Temple's bound by hand for the lowest S level of charges −2, −1, +9 with masses 1, 1, ∞

Particles 1, 2 and 3 have charges −2, −1, +9 and masses 1, 1, ∞, and move in continuous space. With ħ = 1,
H = p₁²/2 + p₂²/2 − 18/r₁ − 9/r₂ + 2/r₁₂,
where r₁ and r₂ are measured from particle 3.
The S sector has L = 0 and even parity. Its continuum starts at E∞ = −162, the 1s energy of the pair (1, 3). Enclose its lowest level E₁ with a single exponential, relative to the binding energy B = E∞ − E₁.

Bounds are rounded outwards (lower ones down, upper ones up). Gaps and the final percentages come from the printed numbers.

The next level. Removing the positive term 2/r₁₂ lowers the first levels to −202.5 (1s1s), −172.125 (1s2s) and −166.5 (1s3s). On 1s1s and 1s2s, r₁₂ has the matrix D ≈ [0.1903, −0.05766; −0.05766, 0.6731], and by Cauchy–Schwarz 1/r₁₂ is at least the operator that is D⁻¹ on them and 0 elsewhere (Bazley's projection). Adding 2D⁻¹ to their energies gives [−191.710, 0.924; 0.924, −169.074], with eigenvalues −191.75 and −169.04. 1s3s and the higher states stay put, so, rounding down, E₂ ≥ −169.1. With no level in between, (H − E₁)(H + 169.1) ≥ 0, which is Temple's E₁ ≥ ⟨H⟩ − σ²/(−169.1 − ⟨H⟩) for a state with ⟨H⟩ < −169.1 and variance σ².

An uncorrelated function. Take φ = exp(−18r₁ − 8r₂), with θᵢ the angle at particle i:
Hφ/φ = −194 − 1/r₂ + 2/r₁₂.
Here ⟨1/r₂⟩ = 8 and ⟨1/r₁₂⟩ = 14760/2197, so ⟨H⟩ ≈ −194.000 − 8.000 + 13.437 = −188.563, which rounds up to −188.56. Also ⟨1/r₁₂²⟩ ≈ 79.32, ⟨1/r₂²⟩ = 128 and ⟨1/(r₂r₁₂)⟩ = 12672/169. The covariances of 1/r₂ and 1/r₁₂ are
[64.00, 21.24; 21.24, 34.19].
Weighted by the coefficients in Hφ/φ, the diagonal gives 64.0 + 136.8 and the cross terms −85.0, so σ² ≈ 115.8. Subtracting 115.8/19.46 gives −194.52 ≤ E₁ ≤ −188.56.

A correlated function. Take φ = exp(−18r₁ − 8.5r₂ + 0.55r₁₂):
Hφ/φ = −198.4275 − 0.5/r₂ + 0.9/r₁₂ + 9.9 cos θ₁ + 4.675 cos θ₂.
Here ⟨1/r₂⟩ ≈ 8.0378, ⟨1/r₁₂⟩ ≈ 6.5923, ⟨cos θ₁⟩ ≈ 0.39680 and ⟨cos θ₂⟩ ≈ 0.84027, so ⟨H⟩ ≈ −198.4275 − 4.0189 + 5.9331 + 3.9283 + 3.9283 = −188.6567, which rounds up to −188.656. The covariances of 1/r₂, 1/r₁₂, cos θ₁ and cos θ₂ are
[65.8, 20.9, 1.16, −1.05; 20.9, 32.3, −0.310, −0.657; 1.16, −0.310, 0.282, −0.0365; −1.05, −0.657, −0.0365, 0.0793].
Weighted by the coefficients in Hφ/φ, the diagonal gives 16.5 + 26.2 + 27.6 + 1.7 and the cross terms −39.8, so σ² ≈ 32.2. Subtracting 32.2/19.556 gives −190.31 ≤ E₁ ≤ −188.656.

For scale, a separate calculation with 91 Hylleraas terms gives −188.76706 ≤ E₁ ≤ −188.76658, whose upper end gives B ≈ 26.8. These are several choices of exp(−αr₁ − βr₂ + γr₁₂), some tuned on a coarse grid:
choice | α, β, γ | E₁ ≤ | σ² | E₁ ≥ | gap/B
hydrogenic | 18, 9, 0 | −187.83 | 160.2 | −196.39 | 0.32
tuned for ⟨H⟩ at γ = 0 | 18, 7.5, 0 | −188.58 | 133 | −195.41 | 0.25
tuned for Temple at γ = 0 | 18, 8, 0 | −188.56 | 115.8 | −194.52 | 0.22
tuned for ⟨H⟩ | 18, 8, 0.4 | −188.71 | 50.5 | −191.29 | 0.096
tuned for Temple | 18, 8.5, 0.55 | −188.656 | 32.2 | −190.31 | 0.062
exact cusps | 18, 9, 1 | −188.41 | 84.1 | −192.77 | 0.16

One more term, ψ = (1 + t f) exp(−18r₁ − 8.5r₂ + 0.55r₁₂), with t chosen for the lower bound:
f | t | E₁ ≤ | σ² | E₁ ≥ | gap/B
r₁₂² | −0.47 | −188.596 | 26.3 | −189.95 | 0.051
r₁r₂ cos θ₃ | 1.3 | −188.689 | 21.9 | −189.81 | 0.042
r₂ | −0.17 | −188.59 | 31.8 | −190.23 | 0.061
r₂² | 1.1 | −188.706 | 30.1 | −190.25 | 0.058
The table leaves out f = r₁₂, (r₁ − r₂)², r₁r₂, r₁ and (r₁₂ − r₂), each of which removes under 3% of the lower bound's error. For f = r₁r₂ cos θ₃, in Lehmann's form, E₁ ≥ −169.1 + ‖(H + 169.1)ψ‖²/⟨ψ|H + 169.1|ψ⟩ ≈ −169.1 − (414.7 − 14.69t + 5.661t²)/(19.56 + 0.03951t − 0.02531t²), which at t = 1.3 is at least −189.81.

Measured from −188.76658, that function's upper bound is 0.29% of B higher and its lower bound 3.9% lower, against 51% without repulsion. Bazley's small matrix itself gives E₁ ≥ −191.8, which is 11% lower.